Temple's bound with a proved gap for a 12-site piece of the triangular lattice in the Hubbard model

The sites, with one orbital each, lie on a triangular grid:

 1   2   3   4   5   6
   7   8       9
    10  11  12

The 18 nearest-neighbour bonds are 1–2–3–4–5–6, 7–8, 10–11–12, 1–7, 2–7, 2–8, 3–8, 4–9, 5–9, 7–10, 8–10, 8–11 and 9–12. The Hamiltonian is H = −t Σ hᵢⱼ + Σ εᵢnᵢ + U Σ nᵢ↑nᵢ↓, where hᵢⱼ = Σσ (c†ᵢσ cⱼσ + h.c.) hops along a bond. Here t = 1 and U = 3, so energies are in units of t. The site energy εᵢ is −3 on site 3, and 0 elsewhere.

With three electrons and total spin 1/2, this finite lattice model has 572 multiplets, with energies E₀ ≤ E₁ ≤ …. We bound E₀ from both sides, using only products of the Hamiltonian with vectors.

Bounds are rounded outwards: lower ones (including Temple's ρ) down, and upper ones (the mean energies) up. Differences and percentages come from the printed numbers.

Temple's inequality says that a state with mean energy m and variance σ² gives E₀ ≥ m − σ²/(ρ − m), provided that m < ρ ≤ E₁. It follows from ⟨(H − E₀)(H − ρ)⟩ ≥ 0. A Ritz value for E₁ is an upper bound, so it can't serve as ρ. But the repulsion is positive, so no level Eⱼ falls as U grows, and at U = 0 all are known. The one-electron levels are −4.2866, −2.6431, −2.1901, −1.3867, −0.6180, −0.0763, 0.6898, 0.8396, 1.4098, 1.5898, 1.6180 and 2.0537. Listing their occupations from the lowest up, the free doublets begin:

level | occupations | energy
E₀ | 21 | −11.2163
E₁ | 201 | −10.7633
E₂ | 2001 | −9.9599
E₃ | 12 | −9.5728
E₄ | 20001 | −9.1912
E₅–E₆ | 111 | −9.1198

The free E₁ gives ρ = −10.764, but at U = 3 the best trial state has m = −10.369113, which is above it. So start from E₂ ≥ −9.960 and raise U in steps, with the start and the steps planned from the numerical low spectrum up to the final U. Eⱼ ≥ x means that at most j levels lie below x, so finding i of them in a window under x leaves at most j − i below the window, there and at all larger U. Residuals verify each value to 10⁻⁴ (<0.01 s in all, without the planning).

U | known | eigenvalues found below that | conclusion
2.9 | E₂ ≥ −9.960 | −9.9721 | E₁ ≥ −9.973

So ρ = −9.973 is valid at U = 3. The trial states are Lanczos vectors grown from the free ground doublet, which has Σ⟨nᵢ↑nᵢ↓⟩ = 0.0014 + 0.0199 + 0.3937 + 0.0067 + 2×0.0003 + 0.000002 + 0.0144 + 0.0364 + 0.0057 + 0.0019 + 0.000008 ≈ 0.4807, and so m ≈ −11.2163 + 3×0.4807. The tridiagonal matrix begins with −9.77, −4.17, −2.17, −4.09, −2.48 on its diagonal and 1.50, 3.49, 3.45, 2.98 beside it. Lehmann's bound is Temple's for the vector of the same Krylov space that makes it highest. Widths are shares of the 0.596 that m gains in all.

Lanczos steps | m ≥ E₀ | σ² | ρ − m | Temple | width | Lehmann | width
0 | −9.773 | 2.25 | −0.200 | no bound | – | no bound | –
1 | −10.149 | 0.721 | 0.176 | −14.3 | 696% | −13.6 | 579%
2 | −10.263 | 0.209 | 0.290 | −10.99 | 122% | −10.81 | 92%
3 | −10.310 | 0.0931 | 0.337 | −10.59 | 47% | −10.49 | 30%
4 | −10.326 | 0.0447 | 0.353 | −10.46 | 22% | −10.396 | 12%
6 | −10.348 | 0.0505 | 0.375 | −10.49 | 24% | −10.374 | 4.4%
8 | −10.3653 | 0.0169 | 0.3923 | −10.409 | 7.3% | −10.3706 | 0.89%
10 | −10.3685 | 0.00196 | 0.3955 | −10.3735 | 0.84% | −10.3698 | 0.22%
12 | −10.369006 | 0.000371 | 0.396006 | −10.36995 | 0.16% | −10.36934 | 0.056%
15 | −10.3691086 | 0.000026 | 0.3961086 | −10.369175 | 0.011% | −10.369143 | 0.0058%
20 | −10.369113 | 0.000000049 | 0.396113 | −10.369114 | 0.00017% | −10.369114 | 0.00017%

Taking E₀ ≈ −10.369113, after six steps the upper bound is off by 0.021 and Temple's by 0.12. The inequality allows the admixed states to sit at ρ, 0.396 above E₀, while their typical excitation energy σ²/(m − E₀) is 0.0505/0.021 ≈ 2.4. The numerical E₁ ≈ −9.955 in place of ρ would narrow Temple's last bracket by a factor of 1.05. Temple's result is −10.369114 ≤ E₀ ≤ −10.369113. This doublet is nondegenerate, with the next at least 0.396113 higher.